Coupled CH₃ and CD₃ tops in 2,4-dimethylthiophene

In 2,4-dimethylthiophene (SMILES Cc1csc(C)c1), top 1 is a CH₃ on C and top 2 a CD₃ on C, with top 1 nearer to the S atom. Let φᵢ be top i's angle from the potential's minimum, right-handed about the bond that points out to it. With pᵢ = −i∂/∂φᵢ, yᵢ = 1 − cos 3φᵢ and sᵢ = sin 3φᵢ, the model on the torus is, in cm⁻¹,

H = 5.41p₁² + 2.78p₂² − 0.23p₁p₂ + 68y₁ + 115y₂ − 4y₁y₂ + s₁s₂.

The potential was fitted to MP2/def2-TZVP energies of relaxed structures (rms error 10 cm⁻¹), and the kinetic terms come from the moments of inertia; the rounded numbers define H. Each pᵢ is conserved modulo 3. Let E(σ₁,σ₂) be the lowest level with pᵢ ≡ σᵢ, and bound E(0,0), E(1,0), E(0,1), E(1,1) and E(1,−1) well enough to order them. All claims are about this model, not about experiment.

Bounds, including derived ones and the separated tops' levels, are rounded outwards (lower ones down, upper ones up), unless marked ≈. The percentage comes from the printed numbers.

First separate the tops, using −0.23p₁p₂ ≥ −0.115(p₁² + p₂²), −4y₁y₂ ≥ −2(y₁² + y₂²) and s₁s₂ ≥ −0.5(s₁² + s₂²), with y² = 2y − s². Then H ≥ h₁ + h₂, with h₁ = 5.295p₁² + 64y₁ + 1.5s₁² and h₂ = 2.665p₂² + 111y₂ + 1.5s₂². Plane waves with a bounded tail give their two lowest levels from below: h₁ has 35.949 and 105.796 for σ = 0, and 36.514 and 96.985 for σ = ±1; h₂ has 35.294 and 102.239 for σ = 0, and 35.297 and 102.128 for σ = ±1. The sum of the two tops' lowest levels bounds a sector's lowest level. The smaller sum with one top excited, β, bounds its next level.

sector | separable bound | β
(0,0) | 71.243 | 138.188
(1,0) | 71.808 | 132.279
(0,1) | 71.246 | 138.077
(1,1) | 71.811 | 132.282
(1,−1) | 71.811 | 132.282

Against the upper bound E(0,0) ≤ 73.0477866 found below, this is 1.80 too low (2.5% of E(0,0), in 400 ms), whereas the product state closest to the last Ritz vector below gives E(0,0) ≤ 73.060, 0.012 higher. Switching on one coupling at a time (uncertified), −0.23p₁p₂ moves the level by −0.0067 and leaves a slack of 1.1; −4y₁y₂ moves the level by −0.21 and leaves a slack of 0.46; s₁s₂ moves the level by −0.00065 and leaves a slack of 0.32.

In waves with pᵢ = σᵢ + 3kᵢ, the diagonal is the kinetic energy plus 179, and the elements for a step in (p₁, p₂) are −32 for ±(3, 0), −55.5 for ±(0, 3), −1.25 for ±(3, 3) and −0.75 for ±(3, −3). Keep |kᵢ| ≤ M. The Ritz vector's mean and variance, evaluated exactly, go into Temple's inequality with β. In the table it first beats the separable bound at M = 3, where it is 73.06092 − 6.0814/(138.188 − 73.06092) ≈ 72.9675 for E(0,0). Differences between sectors are taken before the levels' bounds are rounded.

M | E(0,0) | E(1,0) − E(0,0) | E(0,1) − E(0,0) | E(1,1) − E(1,−1) | time
1 | [52, 84] | [−36, 32] | [−31, 32] | [−40, 40] | –
2 | [71.1, 73.7] | [−2.4, 3.1] | [−3.0, 2.8] | [−3.8, 3.8] | 20 ms
3 | [72.967, 73.061] | [0.43, 0.64] | [−0.15, 0.12] | [−0.19, 0.19] | 30 ms
4 | [73.0465, 73.0480] | [0.5424, 0.5454] | [0.0003, 0.0050] | [−0.0037, 0.0036] | 50 ms
5 | [73.0477779, 73.0477872] | [0.54397, 0.54400] | [0.003312, 0.003350] | [−5.4×10⁻⁵, 0.8×10⁻⁵] | 70 ms
6 | [73.0477865, 73.0477866] | [0.54398, 0.54399] | [0.0033383, 0.0033386] | [−2.303×10⁻⁵, −2.277×10⁻⁵] | 100 ms
7 | [73.0477865, 73.0477866] | [0.54398, 0.54399] | [0.0033384, 0.0033385] | [−2.2901×10⁻⁵, −2.2899×10⁻⁵] | 100 ms

The sign of E(1,0) − E(0,0) is fixed at M = 3, the sign of E(0,1) − E(0,0) is fixed at M = 4 and the sign of E(1,1) − E(1,−1) is fixed at M = 6. The last row's bounds also put E(1,0) − E(0,1) in [0.54064, 0.54065] and E(1,1) − E(1,0) in [0.0033108, 0.0033109], so the order in 2,4-dimethylthiophene is E(0,0) < E(0,1) < E(1,0) < E(1,1) < E(1,−1). The splitting E(1,0) − E(0,0) is 16.308 to 16.309 GHz. For independent tops the splittings would add; here the mean of E(1,±1) departs from that by an amount in [−1.62×10⁻⁵, −1.61×10⁻⁵]. Alone, and uncertified, −0.23p₁p₂ would make E(1,1) − E(1,−1) equal to −1.9×10⁻⁵, and s₁s₂ to −1.2×10⁻¹¹.

Gaps and ratios use the printed bounds unless stated. Intermediate decimals and uncertified values are each rounded from full precision. The conclusions use the row M = 7.